Temple's bound for Li₄He₂H¹⁶⁺ as a piece of the body-centred cubic lattice

Nuclei 1–7, of charges 2, 3, 3, 1, 2, 3, 3, are fixed at (0,1,1), (1,0,0), (1,0,2), (2,1,1), (2,3,1), (3,2,0) and (3,2,2), in units of 1/√3. An electron in ℝ³, at distances r₁, …, r₇ from them, has H = −½Δ − 2/r₁ − 3/r₂ − 3/r₃ − 1/r₄ − 2/r₅ − 3/r₆ − 3/r₇ in atomic units. We enclose its ground energy E from a trial function's mean ⟨H⟩ and variance σ².

Bounds are rounded outwards (lower ones down, upper ones up), and gaps come from the printed numbers. Each basis's ⟨H⟩ and Eckart's numerator are rounded up, and ρ and Eckart's denominator down.

The point group C₂v makes the sites within {1,5} and {2,3,6,7} equivalent. The distances, which the sums use unrounded, are
site | to 1 | to 2 | to 3 | to 4 | to 5 | to 6 | to 7 | others' charge/distance, summed | ⟨H⟩ in its 1s orbital
1 | 0 | 1 | 1 | 1.15 | 1.63 | 1.91 | 1.91 | 11.2 | −12.9
2 | 1 | 0 | 1.15 | 1 | 1.91 | 1.63 | 2 | 9.98 | −14.4
4 | 1.15 | 1 | 1 | 0 | 1.15 | 1 | 1 | 15.5 | −12.0

The ground state has no node, so the group leaves it unchanged, and all trial functions below are invariant too. If ρ is at most the next level of that symmetry, then ⟨(H−E)(H−ρ)⟩ ≥ 0, so E ≥ ⟨H⟩ − σ²/(ρ − ⟨H⟩) once ⟨H⟩ < ρ. Birman–Schwinger with N Sturmian shells on each of the 7 sites and a bounded tail certifies these floors under the first three such levels:
N | lowest | second | third | time
2 | −29.5 | −24.6 | −20.5 | 50 ms
4 | −18.2 | −14.6 | −13.4 | 50 ms
6 | −16.6 | −12.9 | −12.3 | 0.1 s
8 | −16.4 | −12.6 | −12.2 | 0.3 s
12 | −16.24 | −12.44 | −12.06 | 5.2 s
So take ρ = −12.5.

As a first trial function u, add up
4e^(−3rᵢ²) + 2e^(−20rᵢ²) for i = 1,5;
−e^(−0.6rᵢ²) + 7e^(−3rᵢ²) + 7e^(−20rᵢ²) for i = 2,3,6,7;
3e^(−0.6r₄²) + 10e^(−3r₄²).
With T = −½Δ and V = T − H, normalized u has ⟨T⟩ = 3.31, ⟨V⟩ = 19.14, ‖Tu‖² = 47.0, 2⟨Tu,Vu⟩ = 190.4 and ⟨V²⟩ = 411.9. So ⟨H⟩ is in [−15.84, −15.83] and σ² = ‖Hu‖² − ⟨H⟩² ≈ 47.0 − 190.4 + 411.9 − 250.6, from unrounded integrals, is at most 18.0, which gives E ≥ −15.84 − 18.0/3.33 ≥ −21.3.

Now give each site Gaussians with exponents 0.15×2.5ʲ, j = 0–31 for s, 1–10 for p, 1–6 for d and 2–4 for f, and keep their combinations of that symmetry; the interval integrals take 14 s. Temple uses the Ritz vector, and Lehmann's bound is Temple's maximized over the basis, which grows in j or in angular momentum, whichever gives the smaller σ². The split is the percentage of σ² within 0.05 of a site, from 0.05 to 0.5, and beyond 0.5 (uncertified).
basis | size | ⟨H⟩ | σ² ≤ | split | Temple | Lehmann | its gap/(−E)
s, j≤3 | 12 | −15.72 | 13.2 | 35/52/13 | −19.9 | −18.1 | 15%
sp, j≤3 | 30 | −15.88 | 11.5 | 40/53/7 | −19.3 | −17.6 | 11%
sp, j≤6 | 57 | −16.180 | 9.49 | 86/13/1 | −18.76 | −16.96 | 4.8%
sp, j≤10 | 93 | −16.191 | 2.12 | 91/5/4 | −16.77 | −16.49 | 1.8%
sp, j≤15 | 108 | −16.1918 | 0.378 | 55/23/22 | −16.295 | −16.280 | 0.54%
sp, j≤20 | 123 | −16.1918 | 0.195 | 12/45/43 | −16.245 | −16.238 | 0.29%
spd, j≤20 | 183 | −16.19974 | 0.0329 | 64/19/17 | −16.2087 | −16.2076 | 0.049%
spd, j≤25 | 198 | −16.19974 | 0.0146 | 18/43/39 | −16.2037 | −16.2028 | 0.019%
spdf, j≤25 | 237 | −16.200015 | 0.00310 | 72/14/14 | −16.20086 | −16.20076 | 0.0046%
spdf, j≤31 | 255 | −16.200015 | 0.00112 | 21/40/39 | −16.20032 | −16.20024 | 0.0014%
In the last row Temple's bound is 0.00112/3.70 ≈ 0.00030 under ⟨H⟩, and beats the Sturmian floor −16.24.

Raising the top exponent from 1431 to 139698 divides σ² by 5.6 and lifts Temple's bound by 0.48, while the unrounded ⟨H⟩ moves by 5×10⁻⁵. A missing cusp costs variance in proportion to (charge × ψ)² at the site. The best ψ has |ψ| = 0.45 at {1,5}, |ψ| = 1.1 at {2,3,6,7} and |ψ| = 0.76 at {4}, which, counting every site, predicts shares of 4%, 95% and 1%; within 0.05 of the sites, the row sp, j≤10 has 4%, 95% and 1%. In the row sp, j≤6, Lehmann's vector cuts Temple's error, measured from −16.200015, 3.4-fold although only 69% of it is the wanted state; 11% is the last row's second Ritz state, at −12.4.

Leaving out some of the 255 functions moves the two unrounded bounds as follows:
left out | ⟨H⟩ rises by | Lehmann falls by
j>10 | 5.1×10⁻⁵ | 0.24
exponents up to 0.375 | 9.1×10⁻⁷ | 6.3×10⁻⁶
p | 0.0056 | 0.058
d | 0.0043 | 0.020
f | 0.00027 | 0.0020
those on {1,5} | 0.017 | 0.022
those on {2,3,6,7} | 0.32 | 0.33
those on {4} | 0.0096 | 0.065

The second level's floor from N = 2, −24.6, is under E itself and can't serve as ρ. With ρ = −14.6 from N = 4, Temple's last gap would be 0.00070 in place of 0.00030. Ignoring symmetry, ρ couldn't exceed the first excited level, about −15.356 (uncertified), which would widen the gap at least 4.3-fold. Lehmann's method with two levels under ρ = −12.1 gives E ≥ −16.20022. Its floor for the second level of this symmetry, with the second Ritz value, puts that level in [−12.4073, −12.4036], which is [3.7927, 3.7967] above E. By Eckart's inequality, at most (⟨H⟩ − E)/(ρ − E) ≤ 0.00021/3.70 ≤ 5.7×10⁻⁵ of the last Ritz vector's squared norm lies outside the true state. Altogether −16.20022 ≤ E ≤ −16.200015.